Ground-state bootstrap of a soft mode with two components

On the whole of ℝ², with ħ = 1, H = ½(p_x² + p_y²) + V and
  V = −0.5(x² + y²) + 0.5(x² + y²)² − 0.25(x³ − 3xy²) + xy.
Bound the ground energy E₀ on both sides.

Bounds, including derived ones, are rounded outwards (lower ones down, upper ones up). Widths, growth factors and percentages come from the printed numbers, and keep two significant digits.

Expanded, V = 0.5x⁴ + x²y² + 0.5y⁴ − 0.25x³ + 0.75xy² − 0.5x² + xy − 0.5y². The partial derivatives of V are
  V_x = 2x³ + 2xy² − 0.75x² + 0.75y² − x + y
  V_y = 2x²y + 2y³ + 1.5xy + x − y
Stationarity, ⟨[H, O]⟩ = 0, gives
  O = xp_x: ⟨p_x²⟩ = 2⟨x⁴⟩ + 2⟨x²y²⟩ − 0.75⟨x³⟩ + 0.75⟨xy²⟩ − ⟨x²⟩ + ⟨xy⟩
  O = yp_y: ⟨p_y²⟩ = 2⟨x²y²⟩ + 2⟨y⁴⟩ + 1.5⟨xy²⟩ + ⟨xy⟩ − ⟨y²⟩
  O = p_x: 2⟨x³⟩ + 2⟨xy²⟩ − 0.75⟨x²⟩ + 0.75⟨y²⟩ − ⟨x⟩ + ⟨y⟩ = 0
  O = p_y: 2⟨x²y⟩ + 2⟨y³⟩ + 1.5⟨xy⟩ + ⟨x⟩ − ⟨y⟩ = 0
So E₀ = ⟨ε⟩, with ε = 1.5x⁴ + 3x²y² + 1.5y⁴ − 0.625x³ + 1.875xy² − x² + 2xy − y².

Every state has ⟨O†O⟩ ≥ 0, and the ground state also has ⟨O†[H, O]⟩ ≥ 0, as O cannot lower its energy. For O = ∂_x + W, with a polynomial W, these are ⟨P⟩ ≥ 0 and ⟨N⟩ ≥ 0, where
  P = xV_x + W² − W_x, N = ½V_xx − 2WV_x + 0.5|∇W|², and likewise in the other variables.

From below:
  O = ∂_x + x + 0.5y − 0.3x² + 0.2y²: P₁ = 2.09x⁴ + 1.88x²y² + 0.04y⁴ − 1.35x³ − 0.3x²y + 1.15xy² + 0.2y³ + 2xy + 0.25y² + 0.6x − 1
  O = ∂_y − 0.1 + 0.4x + y + 0.1x² + 0.4xy + 0.1y²: P₂ = 0.01x⁴ + 0.08x³y + 2.18x²y² + 0.08xy³ + 2.01y⁴ + 0.08x³ + 0.52x²y + 2.38xy² + 0.2y³ + 0.14x² + 1.72xy − 0.02y² − 0.48x − 0.4y − 0.99
  ε − 0.5P₁ − 0.5P₂ = 0.45x⁴ − 0.04x³y + 0.97x²y² − 0.04xy³ + 0.475y⁴ + 0.01x³ − 0.11x²y + 0.11xy² − 0.2y³ − 1.07x² + 0.14xy − 1.115y² − 0.06x + 0.2y + 0.995
This equals 0.21 + vᵀGv, where the positive pivots of G's Gaussian elimination show that it is a sum of squares:
  v = (y², xy, x², y, x, 1), G = [0.475, −0.02, 0.41, −0.1, 0.028, −0.58; −0.02, 0.15, −0.02, 0.027, 0.009, 0.06; 0.41, −0.02, 0.45, −0.064, 0.005, −0.56; −0.1, 0.027, −0.064, 0.045, 0.01, 0.1; 0.028, 0.009, 0.005, 0.01, 0.05, −0.03; −0.58, 0.06, −0.56, 0.1, −0.03, 0.785], pivots ≈ 0.48, 0.15, 0.096, 0.015, 0.020, 0.018
Hence E₀ ≥ 0.21.

From above:
  O = ∂_x + 2.1x + 0.2y: N₃ = −8.4x⁴ − 0.8x³y − 8.4x²y² − 0.8xy³ + 3.15x³ + 0.3x²y − 3.15xy² − 0.3y³ + 7.2x² − 3.8xy + 0.6y² − 0.75x + 1.725
  O = ∂_y + 0.2x + 2.2y: N₄ = −0.8x³y − 8.8x²y² − 0.8xy³ − 8.8y⁴ − 0.6x²y − 6.6xy² + 0.6x² − 4xy + 7.4y² + 0.75x + 1.94
  −ε − 0.21N₃ − 0.2N₄ − 0.01V_x − 0.03V_y = 0.264x⁴ + 0.328x³y + 0.524x²y² + 0.328xy³ + 0.26y⁴ − 0.0565x³ − 0.003x²y + 0.0865xy² + 0.003y³ − 0.6245x² − 0.447xy − 0.6135y² − 0.0125x + 0.02y − 0.75025
This equals −1.23 + vᵀGv:
  v = (y², xy, x², y, x, 1), G = [0.26, 0.164, 0.193, 0.0015, 0.0409, −0.315; 0.164, 0.138, 0.164, 0.00235, 0.008, −0.23; 0.193, 0.164, 0.264, −0.0095, −0.02825, −0.333; 0.0015, 0.00235, −0.0095, 0.0165, 0.0065, 0.01; 0.0409, 0.008, −0.02825, 0.0065, 0.0415, −0.00625; −0.315, −0.23, −0.333, 0.01, −0.00625, 0.47975], pivots ≈ 0.26, 0.035, 0.069, 0.014, 0.0062, 0.011
Hence E₀ ≤ 1.23.

Give weight 1 to x and y and weight 2 to each momentum. Both conditions, for all O up to a total weight, and stationarity, for products of two such O, form a semidefinite program in the moments. Its least and greatest ⟨H⟩ bound E₀, and its duals are checked exactly. The width between the bounds is relative to the zero-point energy, E₀ − min V ≈ 1.53.

constraints | free moments | lower | upper | width | seconds
⟨V⟩ with position moments only | 14 | −0.7798 | none | — | 0.01
weight 2, without ⟨O†[H, O]⟩ ≥ 0 | 11 | 0.31 | none | — | 0.02
weight 2 (8 operators) | 15 | 0.31 | 1.18 | 0.57 | 0.03
weight 3 (16 operators) | 33 | 0.740 | 0.88 | 0.092 | 0.1
weight 4 (30 operators) | 50 | 0.751516 | 0.7568 | 0.0035 | 0.5
weight 5 (50 operators) | 83 | 0.75160705 | 0.751622 | 9.8×10⁻⁶ | 3
weight 6 (80 operators) | 113 | 0.75160753 | 0.75160759 | 3.9×10⁻⁸ | 13

Trial states give E₀ ≤ 0.824 (Hartree product) and E₀ ≤ 0.75160754 (44 oscillator states a variable). The bootstrap's upper bound passes the first at weight 4.

With constraints left out at weight 4, each bound's distance from the opposite end of the best interval, [0.75160753, 0.75160754], grows by the factor in brackets:

restriction | lower | upper
momenta appear in no product | 0.730 (×240) | 1.17 (×81)
no O above weight 2 mixes variables | 0.731 (×230) | 0.852 (×19)
⟨O†O⟩ only without momenta | 0.54 (×2300) | 0.91 (×31)
⟨O†O⟩ only to weight 3 | 0.7432 (×92) | 0.817 (×13)
no O of weight 4 acts on y | 0.7458 (×63) | 0.845 (×18)

The same constraints bound other means. The further columns are uncertified.

mean of | certified at weight 4 | a loose optimum at weight 2, without ⟨O†[H, O]⟩ ≥ 0 | Hartree product state
x | [−0.0381, −0.0297] | 0.0051 | −0.038
y | [0.0755, 0.0848] | 0.11 | 0.022
x² | [0.4164, 0.4201] | 0.64 | 0.38
y² | [0.4254, 0.4298] | 0.63 | 0.38
xy | [−0.1134, −0.1091] | −0.30 | −0.00084
x⁴ | [0.4557, 0.4603] | 0.56 | 0.39
p_x² | [0.6896, 0.6946] | 0.53 | 0.68

The covariance of x and y is in [−0.1112, −0.1058], so they are anticorrelated. The variance of y is at least 0.418, so the dipole sum rule makes its polarizability at least 4 × 0.418² ≥ 0.698. A Gaussian with variances 0.36 and 0.36 gives E₀ ≤ 0.853, above the best upper bound by 6.6% of the zero-point energy.